Building Bazley's bound for ¹A′, ³A′ and ³A″ in LiH₂³⁺ (triangle with sides R and 3R/2 at 90°, R = 1.25 bohr)

Two electrons move in the continuum around fixed nuclei: H(1) is a distance R from H(2) and Li is 3R/2 from it, at an angle of 90°, where R = 1.25. In atomic units Ĥ = h₁ + h₂ + 1/r₁₂, with h = −∇²/2 − 1/r_H(1) − 1/r_H(2) − 3/r_Li. Energies omit the nuclear repulsion, 1/1.25 + 3/1.875 + 3/2.2535 ≈ 3.731. The point group is Cs, with H(1) at (1.51, 0, 0), H(2) at (0.67, −0.93, 0) and Li at (−0.73, 0.31, 0). In each of the sectors ¹A′ (totally symmetric), ³A′ and ³A″ (transforming like z), the levels are E₀ ≤ E₁ ≤ …, with each multiplet counted once. Which configurations carry the lower bound on E₀?

Bounds are rounded outwards (lower ones down, upper ones up). Gaps and percentages come from the printed numbers.

The states of h below −0.61 are counted by the eigenvalues above 1 of its Birman–Schwinger kernel. Expanding that in 1950 Sturmians, with a bound on the rest, shows that eigenvalue number 30 is at most 0.97, so there are only 29: 19×a′ + 10×a″. Gaussian orbitals |i⟩ approximate those, and 8×a′ + 3×a″ more, marked °, allow for correlation. Bounds on their residuals prove h ≥ Σ eᵢ|i⟩⟨i| − 0.61(1 − P), where P projects on all 40. These are the main ones used below, with their radius about the centre of charge, their mean inverse distance from each kind of centre (which shows where they sit) and their e:

orbital | √⟨r²⟩ | ⟨1/r_H(1)⟩ | ⟨1/r_H(2)⟩ | ⟨1/r_Li⟩ | e
1a′ | 0.959 | 0.45 | 0.54 | 2.99 | −5.487
2a′ | 1.41 | 1.00 | 1.19 | 0.67 | −2.875
3a′ | 1.68 | 0.62 | 0.65 | 0.72 | −2.122
1a″ | 1.70 | 0.46 | 0.53 | 0.78 | −2.031
4a′ | 2.3 | 0.34 | 0.38 | 0.80 | −1.795
5a′ | 1.9 | 0.82 | 0.62 | 0.71 | −1.708
2a″ | 2.4 | 0.51 | 0.52 | 0.50 | −1.360
7a′ | 3.0 | 0.45 | 0.50 | 0.41 | −1.275
4a″ | 3.6 | 0.29 | 0.32 | 0.40 | −1.038
11a′ | 4.0 | 0.39 | 0.37 | 0.36 | −0.897
7a″ | 4.7 | 0.29 | 0.29 | 0.29 | −0.761
10a″ | 6.1 | 0.20 | 0.21 | 0.24 | −0.629
20a′° | 2.6 | 0.64 | 0.56 | 1.05 | −0.436
21a′° | 2.8 | 0.75 | 0.83 | 0.94 | −0.407
13a″° | 2.8 | 0.40 | 0.47 | 1.21 | −0.017
27a′° | 1.9 | 0.60 | 0.63 | 2.70 | 0.174

Without repulsion a configuration has its bare energy, the sum of its e. A state with an electron outside P is only known to lie above −5.487 − 0.61 = −6.097, a ceiling on every bound from these orbitals. Bazley's projection restores part of the repulsion: by Cauchy–Schwarz, 1/r₁₂ is at least the operator that is (Q r₁₂ Q)⁻¹ on a set Q of configurations and 0 elsewhere, so that replacement lowers every level. A bound is set either by an eigenvalue of the matrix inside Q or by something left outside. Q starts from the lowest configuration. Each later step adds the lowest one outside if that holds the bound down, and otherwise the one that gains most at that step. The first few give a certificate: with their bare energies D on a diagonal and a rounded matrix M ≥ Q r₁₂ Q, completing squares in D + M⁻¹ − x leaves as many negative ones as there are eigenvalues below x. That is done with the exact M⁻¹ and shown rounded, without terms under 0.0005, and rounding M and x can leave it a little below the table's row for the same configurations. The conclusions use each table's last row, and not these short certificates.

¹A′ has 27·28/2 (a′⊗a′) + 13·14/2 (a″⊗a″) = 469 configurations. From above, 256 correlated Gaussians give −9.2620, which leaves 1.7120 to recover from bare (1a′)².

added to Q | its bare energy | bound set by | E₀ ≥ | recovered
(1a′)² | −5.487 − 5.487 = −10.974 | Q's matrix | −9.611 | 79.6%
1a′ 4a′ | −5.487 − 1.795 = −7.282 | Q's matrix | −9.589 | 80.9%
1a′ 27a′° | −5.487 + 0.174 = −5.313 | Q's matrix | −9.572 | 81.9%
1a′ 21a′° | −5.487 − 0.407 = −5.894 | Q's matrix | −9.557 | 82.8%
1a′ 5a′ | −5.487 − 1.708 = −7.195 | Q's matrix | −9.542 | 83.6%
1a′ 2a′ | −5.487 − 2.875 = −8.362 | Q's matrix | −9.522 | 84.8%
1a′ 11a′ | −5.487 − 0.897 = −6.384 | Q's matrix | −9.504 | 85.9%
all 469 |  | Q's matrix | −9.401 | 91.9%

For the first three, with x = −9.576:

rows of M | rows of M⁻¹, to four decimals | diagonal of D + M⁻¹ − x
0.735  −0.161  −0.117 | 1.4078  0.1325  0.1144 | 0.0098
−0.161  1.785  −0.086 | 0.1325  0.5742  0.0421 | 2.8682
−0.117  −0.086  1.540 | 0.1144  0.0421  0.6604 | 4.9234

The quadratic form is about 4.923(v₃ + 0.023v₁ + 0.009v₂)² + 2.868(v₂ + 0.046v₁)² + 0.0011v₁². Outside Q nothing is below 1a′ 2a′ at −8.362, so E₀ ≥ −9.576, against the table's −9.572.

³A′ has 27·26/2 (a′⊗a′) + 13·12/2 (a″⊗a″) = 429 configurations. From above, 256 correlated Gaussians give −7.7939, which leaves 0.5681 to recover from bare 1a′ 2a′.

added to Q | its bare energy | bound set by | E₀ ≥ | recovered
1a′ 2a′ | −5.487 − 2.875 = −8.362 | Q's matrix | −7.848 | 90.5%
1a′ 5a′ | −5.487 − 1.708 = −7.195 | Q's matrix | −7.836 | 92.6%
1a′ 7a′ | −5.487 − 1.275 = −6.762 | Q's matrix | −7.832 | 93.3%
2a′ 4a′ | −2.875 − 1.795 = −4.670 | Q's matrix | −7.829 | 93.8%
2a′ 20a′° | −2.875 − 0.436 = −3.311 | Q's matrix | −7.828 | 94.0%
1a′ 27a′° | −5.487 + 0.174 = −5.313 | Q's matrix | −7.826 | 94.3%
1a′ 11a′ | −5.487 − 0.897 = −6.384 | Q's matrix | −7.824 | 94.7%
all 429 |  | Q's matrix | −7.807 | 97.7%

For the first three, with x = −7.833:

rows of M | rows of M⁻¹, to four decimals | diagonal of D + M⁻¹ − x
1.943  −0.400  −0.255 | 0.5392  0.0953  0.0374 | 0.0102
−0.400  2.175  0.226 | 0.0953  0.4801  −0.0271 | 1.1181
−0.255  0.226  3.104 | 0.0374  −0.0271  0.3272 | 1.3982

The quadratic form is about 1.398(v₃ + 0.027v₁ − 0.019v₂)² + 1.118(v₂ + 0.086v₁)² + 0.0009v₁². Outside Q nothing is below 1a′ 3a′ at −7.609, so E₀ ≥ −7.833, against the table's −7.832.

³A″ has 27·13 (a′⊗a″) = 351 configurations. From above, 256 correlated Gaussians give −6.8754, which leaves 0.6426 to recover from bare 1a′ 1a″.

added to Q | its bare energy | bound set by | E₀ ≥ | recovered
1a′ 1a″ | −5.487 − 2.031 = −7.518 | Q's matrix | −6.932 | 91.2%
1a′ 4a″ | −5.487 − 1.038 = −6.525 | Q's matrix | −6.922 | 92.7%
1a′ 13a″° | −5.487 − 0.017 = −5.504 | Q's matrix | −6.917 | 93.5%
1a′ 10a″ | −5.487 − 0.629 = −6.116 | Q's matrix | −6.911 | 94.5%
1a″ 4a′ | −2.031 − 1.795 = −3.826 | Q's matrix | −6.908 | 94.9%
1a′ 2a″ | −5.487 − 1.360 = −6.847 | Q's matrix | −6.906 | 95.2%
1a′ 7a″ | −5.487 − 0.761 = −6.248 | Q's matrix | −6.905 | 95.4%
all 351 |  | Q's matrix | −6.886 | 98.4%

For the first three, with x = −6.917:

rows of M | rows of M⁻¹, to four decimals | diagonal of D + M⁻¹ − x
1.706  −0.408  −0.172 | 0.6136  0.0850  0.0708 | 0.0126
−0.408  3.314  −0.444 | 0.0850  0.3227  0.0780 | 0.7147
−0.172  −0.444  2.025 | 0.0708  0.0780  0.5169 | 1.9299

The quadratic form is about 1.930(v₃ + 0.037v₁ + 0.040v₂)² + 0.712(v₂ + 0.115v₁)² + 0.0006v₁². Outside Q nothing is below 1a′ 2a″ at −6.847, so E₀ ≥ −6.917.

Taking out of the full Q every configuration with an orbital of one symmetry lowers the bounds by:

orbitals | ¹A′ | ³A′ | ³A″
a′ | 1.573 (to bare (1a′)²) | 0.555 (to bare 1a′ 2a′) | 0.632 (to bare 1a′ 1a″)
a″ | 0.019 | 0.001 | 0.632 (to bare 1a′ 1a″)

The full bounds took 19 s. In the vector that attains each (uncertified), the slack comes from the projected repulsion and from replacing h by e. Those two parts reach from the unrounded bound up to that vector's own true energy, and so need not add up to the gap to the Gaussians' upper bound. That gap is also given relative to the ionization energy (the ion's ground energy, from a separate trial function, less this level's upper bound: −5.484 + 9.262 = 3.778 for ¹A′, −5.484 + 7.793 = 2.309 for ³A′, −5.484 + 6.875 = 1.391 for ³A″).

sector | leading weights | true − projected repulsion | ⟨h₁ + h₂⟩ − bare | gap
¹A′ | (1a′)² 0.976, 1a′ 2a′ 0.0091, 1a′ 4a′ 0.0050 | 1.6181 − 1.4795 = 0.1386 | 0.0201 | 0.1390 (3.7%)
³A′ | 1a′ 2a′ 0.983, 1a′ 5a′ 0.010, 1a′ 4a′ 0.0016 | 0.5365 − 0.5332 = 0.0033 | 0.0103 | 0.0131 (0.57%)
³A″ | 1a′ 1a″ 0.935, 1a′ 2a″ 0.039, 1a′ 4a″ 0.020 | 0.5820 − 0.5754 = 0.0066 | 0.0066 | 0.0106 (0.76%)